Ground-state bootstrap of three planar rotors with cosine coupling

The angles φⱼ have period 2π, and nⱼ = −i ∂/∂φⱼ has no cut-off. H = n₁² + n₂² + n₃² + V, with
  V = −2 cos(φ₁ + φ₃) + 2 cos(φ₁ − φ₂) + 2 cos(φ₂ − φ₃).
Bound the ground energy E₀ on both sides.

Bounds are rounded outwards (lower ones down, upper ones up). Gaps and growth factors come from the printed numbers.

The ground state is invariant under (φ₁, φ₂, φ₃) → (−φ₁, −φ₂, −φ₃), (φ₁, φ₂, φ₃) → (φ₁ + π, φ₂ + π, φ₃ + π), (φ₂, φ₃) → (−φ₃ + π, −φ₂ + π) and (φ₁, φ₂) → (−φ₂ + π, −φ₁ + π). For an angle θ, write i[H, θ] = 2κm with [θ, m] = i, and V′ = i[m, V]. The stationarity of m sin tθ is the recursion 2κt⟨m cos tθ m⟩ = ⟨V′ sin tθ⟩ − ½κt³⟨cos tθ⟩. For instance, at t = 1:
  θ = φ₁ + φ₃: κ = 2, m = 0.5n₁ + 0.5n₃, V′ = 2 sin(φ₁ + φ₃) − sin(φ₁ − φ₂) + sin(φ₂ − φ₃)
    ⟨m cos θ m⟩ = 0.25 − 0.125⟨cos(φ₁ + φ₂)⟩ − 0.25⟨cos(φ₁ + φ₃)⟩ − 0.125⟨cos(φ₂ + φ₃)⟩ − 0.25⟨cos(2φ₁ + 2φ₃)⟩ + 0.125⟨cos(2φ₁ − φ₂ + φ₃)⟩ + 0.125⟨cos(φ₁ − φ₂ + 2φ₃)⟩

For a real periodic F, H is the local energy ε = (H exp F)/exp F plus a positive form in the operators ∂ⱼ − ∂ⱼF. Take
  F = 0.4 cos(φ₁ + φ₃) − 0.4 cos(φ₁ − φ₂) − 0.4 cos(φ₂ − φ₃)
  ∂₁F = −0.4 sin(φ₁ + φ₃) + 0.4 sin(φ₁ − φ₂)
  ∂₂F = −0.4 sin(φ₁ − φ₂) + 0.4 sin(φ₂ − φ₃)
  ∂₃F = −0.4 sin(φ₁ + φ₃) − 0.4 sin(φ₂ − φ₃)
  ε = −0.48 + 0.16 cos(φ₁ + φ₂) − 1.2 cos(φ₁ + φ₃) − 0.16 cos(φ₁ − φ₃) + 1.2 cos(φ₁ − φ₂) + 0.16 cos(φ₂ + φ₃) + 1.2 cos(φ₂ − φ₃) + 0.16 cos(2φ₁ + 2φ₃) − 0.16 cos(2φ₁ − φ₂ + φ₃) + 0.16 cos(2φ₁ − 2φ₂) − 0.16 cos(φ₁ − φ₂ + 2φ₃) + 0.16 cos(φ₁ − 2φ₂ + φ₃) + 0.16 cos(2φ₂ − 2φ₃)
A sum of squares proves ε ≥ −3.7, so E₀ ≥ −3.7.

At level L, an operator O combines products of up to L of V's exponentials, and of up to L − 1 with one nⱼ. Every state has ⟨O†O⟩ ≥ 0, and the ground state is stationary and has ⟨O†[H, O]⟩ ≥ 0 too. The least and greatest ⟨H⟩ that they allow bound E₀, by exactly checked semidefinite duals. The gap is from the lower bound to the best trial energy, relative to the energy gained from V, −E₀ ≈ 2.41.

L | operators | lower, from ⟨O†O⟩ alone | lower | upper | gap | seconds
1 | 10 | −2.94 | −2.78 | none | 0.15 | 0.07
2 | 46 | −2.474 | −2.428 | −1.16 | 0.0083 | 0.4
3 | 138 | −2.424 | −2.40856 | −2.04 | 2.6×10⁻⁴ | 8

Trial states give E₀ ≤ −2.16 (a product state) and E₀ ≤ −2.40793 (all |nⱼ| ≤ 9). With constraints left out at level 2:

restriction | lower | distance from the best trial energy grows by
no exponential multiplies an nⱼ | −2.52 | ×5.6
only multiples of one term's angle | −2.438 | ×1.5
⟨O†[H, O]⟩ ≥ 0 only at level 1, stationarity kept | −2.471 | ×3.1
no product of two exponentials | −2.501 | ×4.6

The constraints bound other means too. The last two columns are uncertified.

mean of | certified at level 2, with ⟨H⟩ ≤ the trial energy | an optimum of ⟨O†O⟩ ≥ 0 at level 1 | product state
cos(φ₁ − φ₂) | [−0.671, −0.630] | −0.67 | −0.64
n₁² | [0.458, 0.538] | 0.37 | 0.56
n₁n₂ | [−0.150, −0.125] | −0.092 | 0 within 10⁻⁴

Second-order perturbation theory gives −3.000, which is provably too low. The harmonic approximation min V + ½Σω, with min V ≈ −6 and ω ≈ 2, 2, 4, gives −2, which is provably too high.